Both bounds from the moments of r₁₂: masses 3/2 and 1 with the repulsion e^(−r)/(6r)

In the 3D continuum, two particles around a fixed centre have, in scaled units,
H = p₁²/3 + p₂²/2 − 1/r₁ − 1/r₂ + V, with V = e^(−r₁₂)/(6r₁₂).
Bound the lowest energy E.

Final and intermediate bounds are rounded outwards (lower ones down, upper ones up), with their terms rounded in the safe direction and Δ down. Gaps come from the printed bounds.

1. The bare state. Without V the ground state is φ = exp(−3r₁/2 − r₂), at −5/4, and the next level is 3/8 higher. That alone gives E ≥ −1.25. Convolving the two clouds gives u = r₁₂ the density −(20.736u − 12.96u²)e^(−2u) + (20.736u + 8.64u²)e^(−3u), so
⟨u⟩ = 1.852, ⟨u²⟩ = 13/3, ⟨u³⟩ = 27491/2250, ⟨u⁴⟩ = 725/18;
⟨ue^(u)⟩ = 44.712, ⟨u²e^(u)⟩ = 200.88, ⟨u³e^(u)⟩ = 1089.288, ⟨u⁴e^(u)⟩ = 6930.36, ⟨u⁵e^(u)⟩ = 50675.22;
⟨e^(−u)/u⟩ = 0.252, ⟨e^(−u)⟩ = 0.222, ⟨ue^(−u)⟩ = 0.2745, ⟨u²e^(−u)⟩ = 0.4325, ⟨u³e^(−u)⟩ = 19787/24000.

2. Lower bounds. For any f(u), write ⟨f⟩φ as fφ plus a part orthogonal to φ. A state's overlap with the first is limited by its ⟨V⟩, and with the second by its excitation energy, through Cauchy–Schwarz. So E ≥ −5/4 + Δ whenever 0 < Δ < 3/8 and ⟨f⟩²/Δ ≥ ⟨f²/V⟩ + Var f/(3/8 − Δ).
f = 1 is Bazley's choice: ⟨1/V⟩ ≤ 268.28 allows Δ = 0.00372, so E ≥ −1.24628.
f = 1 − 0.16u: f² = 1 − 0.32u + 0.0256u², ⟨f⟩ ≥ 0.70368, ⟨f²/V⟩ ≤ 49.898 and Var f ≤ 0.02313. As 0.70368²/0.00991 ≥ 49.898 + 0.02313/(3/8 − 0.00991), E ≥ −1.24009.
f = 1 − 0.32u + 0.023u²: f² = 1 − 0.64u + 0.1484u² − 0.01472u³ + 0.000529u⁴, ⟨f⟩ ≥ 0.50702, ⟨f²/V⟩ ≤ 15.549 and Var f ≤ 0.04217. As 0.50702²/0.01640 ≥ 15.549 + 0.04217/(3/8 − 0.01640), E ≥ −1.2336.

3. Upper bounds. The trial state g(u)φ lies ⟨(5/6)g′² + Vg²⟩/⟨g²⟩ above −5/4.
g = 1: E ≤ −5/4 + 0.042 = −1.208.
g = 1 + 0.05u: g² = 1 + 0.1u + 0.0025u² and g′² = 0.0025, so E ≤ −5/4 + (0.002084 + 0.045815)/1.1960 ≤ −1.20995.
g = 1 + 0.07u − 0.005u²: g² = 1 + 0.14u − 0.0051u² − 0.0007u³ + 0.000025u⁴ and g′² = 0.0049 − 0.0014u + 0.0001u², so E ≤ −5/4 + (0.002284 + 0.046900)/1.2296 = −1.21.

Result: −1.2336 ≤ E ≤ −1.21. Relative to the trial energy's rise above step 1, 0.04, the gaps are 90.7% (constant f), 75.2% (linear f) and 59.0% (quadratic f).

Second case. Two particles around a fixed centre have, in scaled units,
H = p₁²/3 + p₂²/2 − 1/r₁ − 1/r₂ + V, with V = e^(−r₁₂)/(10r₁₂).

1. The bare state. As in the last case.

2. Lower bounds. Now E ≥ −5/4 + Δ whenever 0 < Δ < 3/8 and ⟨f⟩²/Δ ≥ ⟨f²/V⟩ + Var f/(3/8 − Δ).
f = 1 is Bazley's choice: ⟨1/V⟩ ≤ 447.12 allows Δ = 0.00223, so E ≥ −1.24777.
f = 1 − 0.16u: f² = 1 − 0.32u + 0.0256u², ⟨f⟩ ≥ 0.70368, ⟨f²/V⟩ ≤ 83.162 and Var f ≤ 0.02313. As 0.70368²/0.00594 ≥ 83.162 + 0.02313/(3/8 − 0.00594), E ≥ −1.24406.
f = 1 − 0.32u + 0.023u²: f² = 1 − 0.64u + 0.1484u² − 0.01472u³ + 0.000529u⁴, ⟨f⟩ ≥ 0.50702, ⟨f²/V⟩ ≤ 25.915 and Var f ≤ 0.04217. As 0.50702²/0.00987 ≥ 25.915 + 0.04217/(3/8 − 0.00987), E ≥ −1.24013.

3. Upper bounds. The trial state g(u)φ lies ⟨(5/6)g′² + Vg²⟩/⟨g²⟩ above −5/4.
g = 1: E ≤ −5/4 + 0.0252 = −1.2248.
g = 1 + 0.03u: g² = 1 + 0.06u + 0.0009u² and g′² = 0.0009, so E ≤ −5/4 + (0.00075 + 0.026557)/1.1150 ≤ −1.22550.
g = 1 + 0.04u − 0.003u²: g² = 1 + 0.08u − 0.0044u² − 0.00024u³ + 0.000009u⁴ and g′² = 0.0016 − 0.00048u + 0.000036u², so E ≤ −5/4 + (0.0007226 + 0.026846)/1.1265 ≤ −1.22552.

Result: −1.24013 ≤ E ≤ −1.22552. Relative to the trial energy's rise above step 1, 0.02448, the gaps are 90.9% (constant f), 75.7% (linear f) and 59.7% (quadratic f).

Third case. Two particles around a fixed centre have, in scaled units,
H = p₁²/3 + p₂²/2 − 1/r₁ − 1/r₂ + V, with V = e^(−r₁₂)/(20r₁₂).

1. The bare state. As in the last case.

2. Lower bounds. Now E ≥ −5/4 + Δ whenever 0 < Δ < 3/8 and ⟨f⟩²/Δ ≥ ⟨f²/V⟩ + Var f/(3/8 − Δ).
f = 1 is Bazley's choice: ⟨1/V⟩ ≤ 894.24 allows Δ = 0.001118, so E ≥ −1.248882.
f = 1 − 0.16u: f² = 1 − 0.32u + 0.0256u², ⟨f⟩ ≥ 0.70368, ⟨f²/V⟩ ≤ 166.33 and Var f ≤ 0.02313. As 0.70368²/0.002975 ≥ 166.33 + 0.02313/(3/8 − 0.002975), E ≥ −1.247025.
f = 1 − 0.32u + 0.023u²: f² = 1 − 0.64u + 0.1484u² − 0.01472u³ + 0.000529u⁴, ⟨f⟩ ≥ 0.50702, ⟨f²/V⟩ ≤ 51.829 and Var f ≤ 0.04217. As 0.50702²/0.004949 ≥ 51.829 + 0.04217/(3/8 − 0.004949), E ≥ −1.245051.

3. Upper bounds. The trial state g(u)φ lies ⟨(5/6)g′² + Vg²⟩/⟨g²⟩ above −5/4.
g = 1: E ≤ −5/4 + 0.0126 = −1.2374.
g = 1 + 0.015u: g² = 1 + 0.03u + 0.000225u² and g′² = 0.000225, so E ≤ −5/4 + (0.0001875 + 0.012937)/1.0565 ≤ −1.237577.
A quadratic term would gain less than 0.00002 (uncertified).

Result: −1.245051 ≤ E ≤ −1.237577. Relative to the trial energy's rise above step 1, 0.012423, the gaps are 91.0% (constant f), 76.1% (linear f) and 60.2% (quadratic f).